The spectral gap from a supersymmetric partner

(a) On the line let W = (1/4) tanh³x + 2 tanh x and H₋ = −d²/dx² + W² − W′. Bound the gap Δ above its ground state.
(b) As in (a), with W = (1/4) tanh³x + 6 tanh x.

Bounds are rounded outwards (lower ones down, upper ones up). Percentages come from the rounded numbers as printed.

(a) With Q = d/dx + W, H₋ = Q†Q annihilates the normalizable exp(−∫W). QQ† has the same spectrum without that zero, so Δ is the lowest level of H = QQ† = −d²/dx² + V, with V = W² + W′. Put t = tanh x ∈ (−1, 1), so that t′ = 1 − t² and V = t⁶/16 + t⁴/4 + 11t²/4 + 2, which tends to 81/16 on the left and 81/16 on the right.

The Bakry–Émery bound Δ ≥ inf 2W′ says nothing, as 2W′ = −3t⁴/2 − 5t²/2 + 4 gets down to 0.

For real w(x), integrating ‖ψ′ + wψ‖² by parts gives H = A†A + U, with A = d/dx + w and U = V + w′ − w². As A†A ≥ 0, Δ ≥ inf U, and a number lies under U if the difference can be written with no negative term.

With w = at, U = t⁶/16 + t⁴/4 + (−a² − a + 11/4)t² + a + 2, and inf U is largest near a = 1.28. For w = 32t/25,
  w′ = 32/25 − 32t²/25 and w² = 1024t²/625
  U = t⁶/16 + t⁴/4 − 421t²/2500 + 82/25
  U − 813/250 = t⁶/16 + t⁴/4 − 421t²/2500 + 7/250 = (t² − 3/10)²(t²/16 + 23/80) + (17/8000 − 61t²/40000) ≥ 0
so Δ ≥ 813/250 = 3.252.

With w = bt³ + at, U = (1/16 − b²)t⁶ + (−2ab − 3b + 1/4)t⁴ + (−a² − a + 3b + 11/4)t² + a + 2, and inf U is largest near a = 1.28 and b = 0.0565. For w = 3t³/50 + 51t/40,
  w′ = −9t⁴/50 − 219t²/200 + 51/40 and w² = 9t⁶/2500 + 153t⁴/1000 + 2601t²/1600
  U = 589t⁶/10000 − 83t⁴/1000 + 47t²/1600 + 131/40
  U − 131/40 = 589t⁶/10000 − 83t⁴/1000 + 47t²/1600 = (589/10000)t²(t² − 415/589)² + 127t²/942400 ≥ 0
so Δ ≥ 131/40 = 3.275.

No orthogonality is needed for an upper bound on the partner. Take ψ = φ = (sech x)^(21/16), so that ψ′/φ = −21t/16. Averaging over the normalized φ², (n + 21/8)⟨tⁿ⁺¹⟩ = n⟨tⁿ⁻¹⟩, so ⟨t²⟩ = 8/29, ⟨t⁴⟩ = 64/435 and ⟨t⁶⟩ = 512/5307. Then
  kinetic = ⟨441t²/256⟩ = 441/928
  potential = ⟨t⁶/16 + t⁴/4 + 11t²/4 + 2⟩ = 32/5307 + 16/435 + 22/29 + 2 = 74336/26535
and Δ ≤ 441/928 + 74336/26535 < 3.27665.

So 3.27500 ≤ Δ ≤ 3.27665, a gap of 0.050% of Δ itself. Numerically (uncertified) Δ ≈ 3.276574. On the same scale the lower bounds 3.25200 and 3.27500 miss it by 0.75% and 0.048%, and the upper by 0.0023%.

(b) Put t = tanh x ∈ (−1, 1), so that t′ = 1 − t² and V = t⁶/16 + 9t⁴/4 + 123t²/4 + 6, which tends to 625/16 on the left and 625/16 on the right.

The Bakry–Émery bound Δ ≥ inf 2W′ says nothing, as 2W′ = −3t⁴/2 − 21t²/2 + 12 gets down to 0.

With w = at, U = t⁶/16 + 9t⁴/4 + (−a² − a + 123/4)t² + a + 6, and inf U is largest near a = 5.10. For w = 51t/10,
  w′ = 51/10 − 51t²/10 and w² = 2601t²/100
  U = t⁶/16 + 9t⁴/4 − 9t²/25 + 111/10
  U − 133/12 = t⁶/16 + 9t⁴/4 − 9t²/25 + 1/60 = (243/125)(t² − 5/54)² + t⁶/16 + 153t⁴/500 ≥ 0
so Δ ≥ 133/12 > 11.0833.

Take ψ = φ = (sech x)^(21/4), so that ψ′/φ = −21t/4. Averaging over the normalized φ², (n + 21/2)⟨tⁿ⁺¹⟩ = n⟨tⁿ⁻¹⟩, so ⟨t²⟩ = 2/23, ⟨t⁴⟩ = 4/207 and ⟨t⁶⟩ = 40/6417. Then
  kinetic = ⟨441t²/16⟩ = 441/184
  potential = ⟨t⁶/16 + 9t⁴/4 + 123t²/4 + 6⟩ = 5/12834 + 1/23 + 123/46 + 6 = 55942/6417
and Δ ≤ 441/184 + 55942/6417 < 11.1146.

So 11.0833 ≤ Δ ≤ 11.1146, a gap of 0.28% of Δ itself. Numerically (uncertified) Δ ≈ 11.11362. On the same scale the lower bound misses it by 0.27%, and the upper by 0.0088%.